Levels of a potential that changes its power, bounded by its classical partition function

In the continuum in three dimensions, H = −∇² + V(r) (ħ = 1, mass ½), with V(r) = 4(1 + r²)^(3/4). Bound the lowest level E for ℓ = 0, 1, 2, 4, 6, 7 and 10, from integrals of the Boltzmann factor e^(−tV). Errors, in brackets, are relative to the kinetic energy.

Bounds are rounded outwards (lower ones down, upper ones up). Errors come from the printed numbers, unless stated otherwise.

Dividing out r^ℓ makes each of these levels a ground state in D = 3 + 2ℓ dimensions. There the classical partition function is Z = cJ/t^(D/2), with J = ∫r^(D−1) e^(−tV) dr and c = 2^(1−D)/Γ(D/2). Golden–Thompson gives e^(−tE) ≤ Z for every t (Symanzik's bound). One can instead bound the kinetic energy by the density's entropy (log-Sobolev), and then use Gibbs' variational principle. That raises the bound to E ≥ (D ln(e/2) − ln Z)/t, which is exact for an oscillator. For comparison, Hardy's inequality gives E ≥ min[V + 0.25(D − 2)²/r²]. From above, ψ = e^(−tV/2) has the energy ⟨V⟩ + 0.25t²⟨V′²⟩, where V′ = 6r/(1 + r²)^(1/4). Integrals are enclosed in interval arithmetic, and errors are measured from the middle of a validated node count's interval.

For ℓ = 0, D = 3, c = 1/(2√π) and 8.88224 < E < 8.88225, with a kinetic energy near 2.33.
- Hardy's inequality gives the minimum of V + 0.25/r², at r ≈ 0.55, so E ≥ 5.7 (137%).
- Symanzik, at t = 0.86: J ≈ 0.003972 and ln Z ≈ −6.568, so E ≥ 7.63 (54%).
- Log-Sobolev, at t = 0.65: J ≈ 0.0145399, so tE is at least about 0.92056 + 4.85020, and E ≥ 8.8780 (0.18%). Numerically, Gibbs' step causes 75% of the unrounded error.
- The trial state, at t = 0.65: ⟨V⟩ ≈ 6.53450 and ⟨V′²⟩ ≈ 22.34793, so E ≤ 8.896 (0.59%).

The log-Sobolev bound in the other sectors:
ℓ | c | t | J | ln Z | lower
1 | 1/(12√π) | 0.67 | 0.0118630 | −6.49041 | 11.9771 (0.18%)
2 | 1/(120√π) | 0.68 | 0.0177621 | −8.04073 | 14.9833 (0.17%)
4 | 1/(30240√π) | 0.71 | 0.0932809 | −11.37773 | 20.779 (0.14%)
6 | 1/(17297280√π) | 0.74 | 1.0859 | −14.8977 | 26.352 (0.13%)
7 | 1/(518918400√π) | 0.75 | 4.9851 | −16.5879 | 29.072 (0.12%)
10 | 1/(28158588057600√π) | 0.77 | 1196.3 | −21.4486 | 37.021 (0.096%)

The other two lower bounds, the trial state's upper bound, and the true level with its uncertified kinetic energy:
ℓ | Hardy | Symanzik | trial state | E between | ⟨T⟩
1 | 8.96 (80%) | 9.96 (54%) | 12.005 (0.56%) | 11.98382 and 11.98383 | 3.76
2 | 12.09 (57%) | 12.23 (54%) | 15.019 (0.53%) | 14.99192 and 14.99193 | 5.13
4 | 18.05 (35%) | 16.62 (54%) | 20.826 (0.46%) | 20.7901 and 20.7902 | 7.74
6 | 23.7 (26%) | 20.8 (55%) | 26.406 (0.40%) | 26.3651 and 26.3652 | 10.2
7 | 26.5 (23%) | 22.9 (54%) | 29.129 (0.38%) | 29.0861 and 29.0862 | 11.4
10 | 34.5 (17%) | 29.0 (54%) | 37.081 (0.31%) | 37.0353 and 37.0354 | 14.9

Hardy beats Symanzik for ℓ = 4, 6, 7 and 10, but never beats log-Sobolev here.